A moment bootstrap for the spinless t–V model on a two-dimensional net with 10-rings and four sites per cell at n = 1/4

Spinless fermions move on an infinite two-dimensional lattice with sites A, B, C and D in each cell. Each cell's bonds, with the far end's cell offset in brackets, are of three types:
  α: A–B, B–C
  β: B–D, B–D(0,1)
  γ: A–C(1,1)
Coordination numbers are 2 for A, C and D, and 4 for B.

  H = Σ_bonds [−t T_ij + V n_i n_j],

with T_ij = c†_i c_j + h.c. and n_i = c†_i c_i. Here t = 1 and V = 2. There are n = 1/4 fermions per site, or 1 per cell, and e is the ground-state energy per site. Which families of operators raise the lower bound on e most?

Bounds on e are rounded outwards (lower ones down, upper ones up). Gaps and percentages come from the rounded bounds.

For any operators O_a, the matrix ⟨O_a† O_b⟩ is positive semidefinite. The expectation values (moments) of a ground state averaged over the symmetries of H obey this. So the least energy of all symmetric moments that do, and that have the given density, is a lower bound, which a sum of squares certifies. Sites are named by position, so B10 is site B of cell (1,0). The equations of motion
  [c(A00), H] = −[c(B00) + c(C11)] + 2 [n(B00) + n(C11)] c(A00),
  [c(B00), H] = −[c(A00) + c(C00) + c(D00) + c(D01)] + 2 [n(A00) + n(C00) + n(D00) + n(D01)] c(B00),
  [c(D01), H] = −[c(B00) + c(B01)] + 2 [n(B00) + n(B01)] c(D01)
suggest which O to try.

Positive density matrices on single bonds, kept throughout, give e ≥ −0.67034. At that optimum the amplitudes g = ⟨c†_i c_j⟩ around site B have Σg² = 2 × 0.263² + 2 × 0.329² ≈ 0.355, above Pauli's limit ⟨n⟩(1 − ⟨n⟩) = 0.442 × 0.558 ≈ 0.247. Operators are taken from windows: those of radius 0 to 5, counted in bonds, around the site D00 hold 1, 3, 9, 15, 25 and 41 sites. Taking as O every c_i and c†_i in the largest window gives −0.52705. With windows of radius 0, 1, 2, 3 and 5 this bound is −0.67034, −0.66619, −0.58670, −0.53460 and −0.52705.

Upper bounds come from trial states. Uncorrelated sites, filled at random, have energy 0.15625. A Hartree–Fock state with about equal densities on equivalent sites gives e ≤ −0.46135. Separate strips holding 14/15 of the bonds, in matrix-product states of bond dimension 120, give e ≤ −0.45783. A gap is the distance from a lower bound to −0.46135, relative to the energy 0.15625 + 0.46135 = 0.61760 gained over the uncorrelated sites.

Each round now tries every remaining family and keeps the best. One-site operators fill the window of radius 5, and the others that of radius 4, which has 24 bonds. Here a pair i, j is a bond; a triple i, j, k is any three connected sites; l is two bonds from i; ñ_i = n_i − ½. Adjoints are included. The 7-site ρ is the density matrix of the sites A00 A11 B11 C11 D11 D12 C22. A ground state also has ⟨[H, O]⟩ = 0, which is tried for number-conserving O of low degree whose equation needs no new moments. Trials above a size limit were skipped. Each entry is the rise of the rounded lower bound, in percent of the distance 0.06570 from −0.52705 to the upper bound, and 0 stands for anything under 0.05.
family | new moments at first | round 1 | round 2 | round 3 | round 4
{n_i, c†_i c_j} | 310 | 0 | 3.0 | 0.3 | 0.3
c_i c_j | 53 | 0 | 0 | 0 | 0
ñ_i c_j | 414 | 48.4 | kept | kept | kept
c†_i c_j c_k | 1233 | 0 | not tried | not tried | not tried
ñ_i ñ_j c_k | 1341 | 7.8 | not tried | not tried | not tried
c†_i c_l | 223 | 0 | 0 | 0 | 0
c_i c_l | 117 | 0 | 0 | 0 | 0
ñ_i c_l | 771 | 0 | not tried | not tried | not tried
7-site ρ | 522 | 33.4 | 8.3 | kept | kept
⟨[H, O]⟩ = 0 | 0 | no equations | 0.9 | 1.2 | kept
Once ñ_i c_j is in, the gain from {n_i, c†_i c_j} grows from 0% to 3.0%. Once ñ_i c_j is in, the gain from ⟨[H, O]⟩ = 0 grows from 0% to 0.9%. Most of what 7-site ρ offered in round 1 is also supplied by ñ_i c_j. Most of what {n_i, c†_i c_j} offered in round 2 is also supplied by 7-site ρ.

In the ladder each row adds to those above it. The last columns are some uncertified means at one optimum. Sums and limits use their unrounded values.
added | moments | largest matrix | seconds for this solve alone | lower bound | gap | T_ij on α | n_i n_j on α | T_ij on β | n_i n_j on β | T_ij on γ | Σg² | Pauli's limit
bonds only | 9 | 2 | <0.1 | −0.67034 | 34% | 0.525 | 0.000 | 0.659 | 0.000 | 0.313 | 0.355 | 0.247
c_i | 101 | 41 | <0.1 | −0.52705 | 11% | 0.503 | 0.000 | 0.400 | 0.000 | 0.301 | 0.207 | 0.244
ñ_i c_j | 515 | 89 | 0.6 | −0.49525 | 5.5% | 0.482 | 0.004 | 0.351 | 0.007 | 0.369 | 0.178 | 0.235
7-site ρ | 998 | 89 | 3 | −0.48978 | 4.6% | 0.493 | 0.008 | 0.356 | 0.010 | 0.343 | 0.185 | 0.239
⟨[H, O]⟩ = 0 | 998 | 89 | 2 | −0.48902 | 4.5% | 0.497 | 0.008 | 0.350 | 0.010 | 0.345 | 0.185 | 0.240
{n_i, c†_i c_j} | 1277 | 90 | 3 | −0.48881 | 4.4% | 0.497 | 0.008 | 0.350 | 0.010 | 0.346 | 0.185 | 0.240

From the bound −0.48881 after round 4, leaving out c_i costs 0.02266; ñ_i c_j costs 0.01383; 7-site ρ costs 0.00394; ⟨[H, O]⟩ = 0 costs 0.00080; {n_i, c†_i c_j} costs 0.00021.

The gap 0.02746 of the best bound splits among the terms of H by the difference of their uncertified means:
term | coefficient per site | mean in the bound | in the best trial state | part of the gap
T_ij on α bonds | −0.5 | 0.49709 | 0.55842 | −0.031
n_i n_j on α bonds | 1 | 0.00759 | 0.01550 | 0.008
T_ij on β bonds | −0.5 | 0.34982 | 0.35549 | −0.003
n_i n_j on β bonds | 1 | 0.01005 | 0.02968 | 0.020
T_ij on γ bonds | −0.25 | 0.34608 | 0.25042 | 0.024
n_i n_j on γ bonds | 0.5 | 0.00709 | 0.02605 | 0.009

Result: −0.48881 ≤ e ≤ −0.46135, a gap of 4.4%.